Anisotropic Rabi model: second level of a sector

A doublet (σz = ±1, σ₊ = σ₋† = |↑⟩⟨↓|) couples to an untruncated oscillator a. In units of a's quantum,
H = a†a + 0.1σz + 0.4(aσ₊ + a†σ₋) + 0.8(a†σ₊ + aσ₋).
Enclose the second-lowest eigenvalue E among the states that H connects to |0,↓⟩ (no quanta).

Bounds, which may include a small safety margin, are rounded outwards (lower ones down, upper ones up). Gaps come from the printed numbers.

aσ₊ annihilates |0,↓⟩, and a†σ₊ and a†σ₋ alternately generate |0,↓⟩, |1,↑⟩, |2,↓⟩, |3,↑⟩, |4,↓⟩, …. In this chain d(n) = ⟨n|H|n⟩ and β(n) = ⟨n−1|H|n⟩², counting sites from 0.
|2j,↓⟩: d(2j) = 2j − 0.1, β(2j) = 0.16(2j).
|2j+1,↑⟩: d(2j+1) = (2j+1) + 0.1 = 2j + 1.1, β(2j+1) = 0.64(2j+1).
Thus d = −0.1, 1.1, 1.9, 3.1, 3.9, 5.1, 5.9, 7.1, … and β = 0, 0.64, 0.32, 1.92, 0.64, 3.2, 0.96, 4.48, ….

For any weight q > 0, a link can lower the energy by at most qψ(n)² + (β/q)ψ(n−1)², by a completed square. So H ≥ diag R, with R(n) = d(n) − q(n) − β(n+1)/q(n+1) and q(0) = 0. For the tail, q(2j) = 0.5(2j) and q(2j+1) = 0.8(2j+1) give
R(2j) = 2j − 0.1 − 0.5(2j) − 0.8 = j − 0.9,
R(2j+1) = 2j + 1.1 − 0.8(2j+1) − 0.32 = 0.4j − 0.02.
Beyond site 6, R(n) ≥ R(7) = 1.18 ≥ x = 0.717, so there the pivots of H − x, eliminated inwards by p(n) = d(n) − x − β(n+1)/p(n+1), are at least q(n). From q(7) = 5.6, rounding down:
p(6): 5.183 − 4.48/5.6 → 4.383
p(5): 4.383 − 0.96/4.383 → 4.163
p(4): 3.183 − 3.2/4.163 → 2.414
p(3): 2.383 − 0.64/2.414 → 2.117
p(2): 1.183 − 1.92/2.117 → 0.276
p(1): 0.383 − 0.32/0.276 → −0.777
p(0): −0.817 + 0.64/0.777 → 0.006
With one negative pivot, Sylvester's law of inertia allows at most one level below x, so E ≥ 0.717.

Cutting the chain after site 6 can only raise each level (Ritz). At x = 0.72, rounding up:
p(6): 5.18 → 5.18
p(5): 4.38 − 0.96/5.18 → 4.195
p(4): 3.18 − 3.2/4.195 → 2.418
p(3): 2.38 − 0.64/2.418 → 2.116
p(2): 1.18 − 1.92/2.116 → 0.273
p(1): 0.38 − 0.32/0.273 → −0.792
p(0): −0.82 + 0.64/0.792 → −0.011
Two are negative, so E < 0.72.

Likewise, with more digits and enough sites to converge, for levels 1 to 3:
level | uncoupled | lower | upper
1 | −0.1 | −0.5365 | −0.5364
2 | 1.1 | 0.7180 | 0.7181
3 | 1.9 | 1.6456 | 1.6457
Levels 2 and 3 stay at least 0.927 apart.

Levels 1 to 3 have the mean spacing D ≈ 1.09. Each row is a separate certificate, whose pivots keep more digits than the worked ones.
last site kept | lower (pivots) | upper (chain cut there) | gap/D | time
1 | 0.10 (tail) | 1.51 | 1.3 | 3 ms
2 | 0.38 (tail) | 1.17 | 0.72 | 3 ms
4 | 0.717 | 0.733 | 0.015 | 4 ms
5 | 0.7176 | 0.7190 | 0.0013 | 4 ms
7 | 0.7180913 | 0.7180993 | 7.3e-6 | 4 ms
9 | 0.718094477 | 0.718094499 | 2.0e-8 | 3 ms
(tail): set by the least R further out.

The uncertified eigenvector's largest weights are 51% on |2,↓⟩, 22% on |3,↑⟩ and 12% on |1,↑⟩, with ⟨a†a⟩ ≈ 1.93 and ⟨σz⟩ ≈ −0.308.